A two-dimensional donor with Rashba coupling, in an in-plane Zeeman field

In effective atomic units, H = ½p² + (σ_xp_y − σ_yp_x) − 0.25σ_x − 1/r, with Pauli matrices σ. Enclose E, the lowest level with odd parity under x → −x combined with σ_x, in the 2D continuum.

Bounds are rounded outwards (lower ones down, upper ones up), and each ε up to which W ≥ 0 is proved is rounded down. Gaps and percentages come from the printed numbers.

Without the attraction, H₀ has the lowest band ½p² − √((p_y − 0.25)² + p_x²). At its minimum the spin lies along the field, and the energy is E₀ = −1²/2 − 0.25 = −0.75. Below, a label (m, spin) stands for its normalized projection on the mirror sector, so that m = 0 with ↑ has the spinor (|↑⟩ − |↓⟩)/√2.

Absorbing the coupling into a matrix gauge field costs at most (1 + 1)/2, so the diamagnetic inequality gives E ≥ −2 − 1 − 0.25 = −3.25. Giving 0.33p² to the attraction puts its lowest level in this sector, n = 1/2, at −2/0.66. Then the band of H₀ − 0.33p² starts at −1²/0.68 − 0.25 = −117/68. Together, E ≥ −4.751. From above, the trial function e^(−λr) with n, m, spin = 1/2, 0, ↑ has ⟨H⟩ = 0.5λ² − 2λ + 0.25, and λ = 2 gives E ≤ −1.75.

To prove E ≥ ε, show that H − ε has no negative eigenvalue. For a share t of the kinetic energy, write H − ε = [t(p² + λ²)/2 − 1/r] + W. The bracket is diagonal in the Sturmians, which are Coulomb functions with the common exponent λ and ⟨1/r⟩ = 1. Its entries are tλn − 1, with n = radial nodes + |m| + ½, so only the first few are negative. If W ≥ 0, then W ≥ WP(PWP)⁻¹PW for any projector P (Aronszajn), and with P on a few Sturmians that leaves a finite matrix. For one function φ, with w = ⟨s, Wφ⟩ on each Sturmian s, the determinant changes sign, so that one negative eigenvalue is lifted, if ⟨φ, Wφ⟩ + Σw²/(tλn − 1) < 0. Sturmians left out of a table have w = 0.

Take t = 0.6, λ = 2.2 and ε = −3.03. Then the band of H₀ − 0.3p² starts at −1²/0.8 − 0.25 = −1.5. That is at least ε + tλ²/2 = −1.578, so W ≥ 0. For the single Sturmian φ with n, m, spin = 1/2, 0, ↑,
  Wφ = [0.44/r + 0.61 + (σ_xp_y − σ_yp_x) − 0.25σ_x]φ.
The table has each operator's element between s and φ at λ = 1. By scaling, w is their sum with the weights 0.61/2.2 ≈ 0.27727, 1 and −0.25/2.2 ≈ −0.11364, plus 0.44 for s = φ.
s (n, m, spin) | overlap | σ_xp_y − σ_yp_x | σ_x | w | tλn − 1 | w²/(tλn − 1)
1/2, 0, ↑ | 1/2 | 0 | −1/2 | 0.63546 | −0.34 | −1.1877
3/2, 0, ↑ | −1/2 | 0 | 1/2 | −0.19546 | 0.98 | 0.038984
3/2, 1, ↓ | 0 | √2/2 | 0 | 0.70711 | 0.98 | 0.51021
The last column and ⟨φ, Wφ⟩ = 0.63546 add up to −0.0030 < 0. That lifts the bracket's only negative entry, so E ≥ −3.03.

A mixture φ = Σ c·s does better, at t = 0.47, λ = 2.5 and ε = −2.71. Then the band of H₀ − 0.235p² starts at −1²/1.06 − 0.25 = −253/212. That covers ε + tλ²/2 = −1.24125. With ⟨X⟩ for ⟨s, Xφ⟩ at λ = 2.5,
  w = ⟨s, Wφ⟩ = 1.325·n·c − 0.415⟨1⟩ + ⟨σ_xp_y − σ_yp_x⟩ − 0.25⟨σ_x⟩.
s (n, m, spin) | c | ⟨1⟩ | ⟨σ_xp_y − σ_yp_x⟩ | ⟨σ_x⟩ | w | tλn − 1 | w²/(tλn − 1)
1/2, 0, ↑ | 20 | 4.0000 | −4.2426 | −4.0000 | 8.3474 | −0.4125 | −168.92
3/2, 0, ↑ | 0 | −3.6000 | 0 | 3.6000 | 0.59400 | 0.7625 | 0.463
3/2, 1, ↑ | 0 | 0 | 0 | −3.6000 | 0.90000 | 0.7625 | 1.06
3/2, 1, ↓ | −6 | −3.60000 | 14.8492 | 0 | 4.4182 | 0.7625 | 25.601
5/2, 0, ↑ | −1 | −1.0000 | 4.2426 | 1.0000 | 1.0951 | 1.9375 | 0.619
5/2, 1, ↑ | 0 | 0 | 0 | 2.07846 | −0.51962 | 1.9375 | 0.139
5/2, 1, ↓ | 0 | 2.07846 | 0 | 0 | −0.86256 | 1.9375 | 0.384
7/2, 0, ↑ | 0 | 0.60000 | 0 | −0.60000 | −0.099000 | 3.1125 | 0.00315
7/2, 1, ↓ | 0 | 0 | −1.7321 | 0 | −1.7321 | 3.1125 | 0.964
Here Σ cw = 139.3 and the last column sums to −139.7. Their total is negative, so E ≥ −2.71.

Now P takes all Sturmians with n ≤ N. The upper bound is Rayleigh–Ritz's in the same shells, with its own λ, and both are checked in interval arithmetic.
N | functions | λ | t | lower | upper | gap/binding | seconds, given λ
1/2 | 1 | 2.3 | 0.58 | −3.00 | −1.75 | 0.64 | 0.009
3/2 | 4 | 2.3 | 0.53 | −2.717 | −2.651 | 0.034 | 0.009
5/2 | 9 | 2.3 | 0.52 | −2.6909 | −2.6855 | 0.0028 | 0.009
9/2 | 25 | 2.3 | 0.52 | −2.6889053 | −2.688886 | 1.0e-5 | 0.01
13/2 | 49 | 2.3 | 0.52 | −2.688898360 | −2.688898296 | 3.3e-8 | 0.01
The binding energy obeys 1.938898296 ≤ E₀ − E ≤ 1.938898360, and relative gaps use its lower end. The earlier lower bounds fall short of the best upper one by 29% (diamagnetic inequality), 106% (shared kinetic energy), 18% (one-function projection) and 1.1% (mixture).

Perturbation theory from −2 adds 0.25 at first order, and −1 (|m| = 1) at second order. Its total, −2.7500, is below the best lower bound by 3.2% of the binding energy.

At N = 5/2 and λ = 2.3, a small t leaves more Sturmians with tλn < 1, and a large t makes W ≥ 0 fail sooner:
t | 1/(tλ) | W ≥ 0 is proved up to ε = | lower
0.05 | 8.70 | −0.909 | none found
0.1 | 4.35 | −1.071 | none found
0.3 | 1.45 | −1.758 | −2.6987
0.52 | 0.836 | −2.668 | −2.6909
0.76 | 0.572 | −4.344 | −4.35

The best Ritz function's moments (uncertified), with the first trial's in brackets, are ⟨1/r⟩ ≈ 4.08 (4.00), ⟨r⟩ ≈ 0.485 (0.500), ⟨σ_xp_y − σ_yp_x⟩ ≈ −1.67 (0) and ⟨σ_x⟩ ≈ −0.740 (−1.00). The weights of abs(m) = 0, 1 and 2 are 0.7829, 0.2166 and 4.8e-4.

Other levels, bounded the same way:
sector | level | lower | upper | level − E ≥ | ≤
even mirror parity | 1 | −3.0903 | −3.0902 | −0.4015 | −0.4013

The sector's lowest level of H + gσ_x is concave in g, and its slope is the mean ⟨σ_x⟩. So the chords between lower bounds at ±g and E ≤ −2.688898296 enclose that mean.
g | lower at g | lower at −g | mean ≥ | ≤
0.07 | −2.741488914 | −2.637929055 | −0.752 | −0.728
0.007 | −2.694088014 | −2.683724888 | −0.7414 | −0.7390
0.0008 | −2.689490649 | −2.688306283 | −0.74045 | −0.74001